The saturation field of a Heisenberg magnet on an infinite decorated chain of five sites per cell

Site i has spin sᵢ and spin vector Sᵢ (ħ = 1). H is the sum of h over all shifts of the site numbers by multiples of 5. When −BΣᵢ Sᵢᶻ is added, the fully polarized state is a ground state exactly when B ≥ B*. Enclose B* for
  (a) h = S₁·S₂ + 4S₁·S₄ + S₁·S₆ + 2S₂·S₅ + S₃·S₅ + 4S₄·S₆ + S₄·S₈ + 4S₄·S₉ + 4S₅·S₉, with all spins 5/2
  (b) h = S₁·S₂ + S₁·S₄ + S₁·S₆ + S₂·S₅ + S₃·S₅ + S₄·S₆ + S₄·S₈ + S₄·S₉ + S₅·S₉, with all spins 3/2
  (c) h = S₁·S₂ + S₁·S₄ + S₁·S₆ + S₂·S₅ + S₃·S₅ + S₄·S₆ + S₄·S₈ + S₄·S₉ + S₅·S₉, with all spins 1/2
  (d) h = S₁·S₂ + S₁·S₄ + S₁·S₆ + S₂·S₅ + S₃·S₅ + S₄·S₆ + S₄·S₈ + S₄·S₉ + S₅·S₉, with all spins 1

Bounds are rounded outwards (lower ones down, upper ones up). Percentages come from the rounded numbers as printed.

(a) Put nᵢ = sᵢ − Sᵢᶻ ≥ 0 and let J be the couplings. Counted from the polarized state, the energy is Σ Jnᵢnⱼ + Σ (B − Σⱼ Jsⱼ)nᵢ plus the transverse exchange. With |A|² = A†A, that exchange is the cross part of W/2, where
  W = |S₁⁺ + S₂⁺|² + |S₁⁺ + S₆⁺|² + 2|S₂⁺ + S₅⁺|² + |S₃⁺ + S₅⁺|² + (1/4)|S₄⁺ + 4S₈⁺|² + |4S₅⁺ + S₉⁺|² + 4|S₄⁺ + S₆⁺ + S₉⁺|² + translates.
The rest of W is Σ κᵢSᵢ⁻Sᵢ⁺, and Sᵢ⁻Sᵢ⁺ = nᵢ(2sᵢ + 1 − nᵢ) ≤ 2sᵢnᵢ. Both W and Σ Jnᵢnⱼ are nonnegative and can be dropped. So no number of flips lowers the energy once B ≥ Σⱼ Jsⱼ + κᵢsᵢ at every site:
site | Σⱼ Jsⱼ | κᵢ | field
1 | 55/2 | 1 + 1 + 1 + 4 = 7 | 45
2 | 15/2 | 1 + 2 = 3 | 15
3 | 5 | 1 + 4 = 5 | 35/2
4 | 105/2 | 1/4 + 1 + 4 + 4 = 37/4 | 605/8
5 | 35/2 | 2 + 1 + 16 = 19 | 65
So B* ≤ 605/8.

One magnon, made by Σ uᵢSᵢ⁻, lowers the energy if B < Σ Jsᵢsⱼ(uᵢ − uⱼ)²/Σ sᵢuᵢ². With u = (0, 0, 0, 6, 1), changing sign from cell to cell,
  B* ≥ [(225/4)·6² + (75/4)·1² + 25·12² + 25·7²]/[(5/2)·6² + (5/2)·1²] = 5495/74 ≥ 74.2567.

Hence 74.2567 ≤ B* ≤ 75.625, a gap of 1.8% of the lower bound.

(b) Now
  W = (1/2)|S₁⁺ + 2S₂⁺|² + |S₁⁺ + S₆⁺|² + |S₂⁺ + S₅⁺|² + (1/2)|2S₃⁺ + S₅⁺|² + (1/4)|S₄⁺ + 4S₈⁺|² + (1/4)|4S₅⁺ + S₉⁺|² + |S₄⁺ + S₆⁺ + S₉⁺|² + translates.
It is enough that B reach these fields:
site | Σⱼ Jsⱼ | κᵢ | field
1 | 15/2 | 1/2 + 1 + 1 + 1 = 7/2 | 51/4
2 | 3 | 2 + 1 = 3 | 15/2
3 | 3 | 2 + 4 = 6 | 12
4 | 9 | 1/4 + 1/4 + 1 + 1 = 5/2 | 51/4
5 | 9/2 | 1 + 1/2 + 4 = 11/2 | 51/4
So B* ≤ 51/4.

With u = (0, 0, 1, 6, 1), changing sign from cell to cell,
  B* ≥ [(9/2)·6² + (9/4)·1² + (9/2)·7² + (9/4)·12²]/[3·1² + (3/2)·6²] = 945/76 ≥ 12.4342.

Hence 12.4342 ≤ B* ≤ 12.75, a gap of 2.5% of the lower bound.

(c) Now
  W = (1/2)|S₁⁺ + 2S₂⁺|² + |S₁⁺ + S₆⁺|² + |S₂⁺ + S₅⁺|² + (1/2)|2S₃⁺ + S₅⁺|² + (1/4)|S₄⁺ + 4S₈⁺|² + (1/4)|4S₅⁺ + S₉⁺|² + |S₄⁺ + S₆⁺ + S₉⁺|² + translates.
It is enough that B reach these fields:
site | Σⱼ Jsⱼ | κᵢ | field
1 | 5/2 | 1/2 + 1 + 1 + 1 = 7/2 | 17/4
2 | 1 | 2 + 1 = 3 | 5/2
3 | 1 | 2 + 4 = 6 | 4
4 | 3 | 1/4 + 1/4 + 1 + 1 = 5/2 | 17/4
5 | 3/2 | 1 + 1/2 + 4 = 11/2 | 17/4
So B* ≤ 17/4.

With u = (0, 0, 1, 6, 1), changing sign from cell to cell,
  B* ≥ [(1/2)·6² + (1/4)·1² + (1/2)·7² + (1/4)·12²]/[1² + (1/2)·6²] = 315/76 ≥ 4.1447.

Hence 4.1447 ≤ B* ≤ 4.25, a gap of 2.5% of the lower bound.

(d) Now
  W = (1/2)|S₁⁺ + 2S₂⁺|² + |S₁⁺ + S₆⁺|² + |S₂⁺ + S₅⁺|² + (1/2)|2S₃⁺ + S₅⁺|² + (1/4)|S₄⁺ + 4S₈⁺|² + (1/4)|4S₅⁺ + S₉⁺|² + |S₄⁺ + S₆⁺ + S₉⁺|² + translates.
It is enough that B reach these fields:
site | Σⱼ Jsⱼ | κᵢ | field
1 | 5 | 1/2 + 1 + 1 + 1 = 7/2 | 17/2
2 | 2 | 2 + 1 = 3 | 5
3 | 2 | 2 + 4 = 6 | 8
4 | 6 | 1/4 + 1/4 + 1 + 1 = 5/2 | 17/2
5 | 3 | 1 + 1/2 + 4 = 11/2 | 17/2
So B* ≤ 17/2.

With u = (0, 0, 1, 6, 1), changing sign from cell to cell,
  B* ≥ [2·6² + 1² + 2·7² + 12²]/[2·1² + 6²] = 315/38 ≥ 8.2894.

Hence 8.2894 ≤ B* ≤ 8.5, a gap of 2.5% of the lower bound.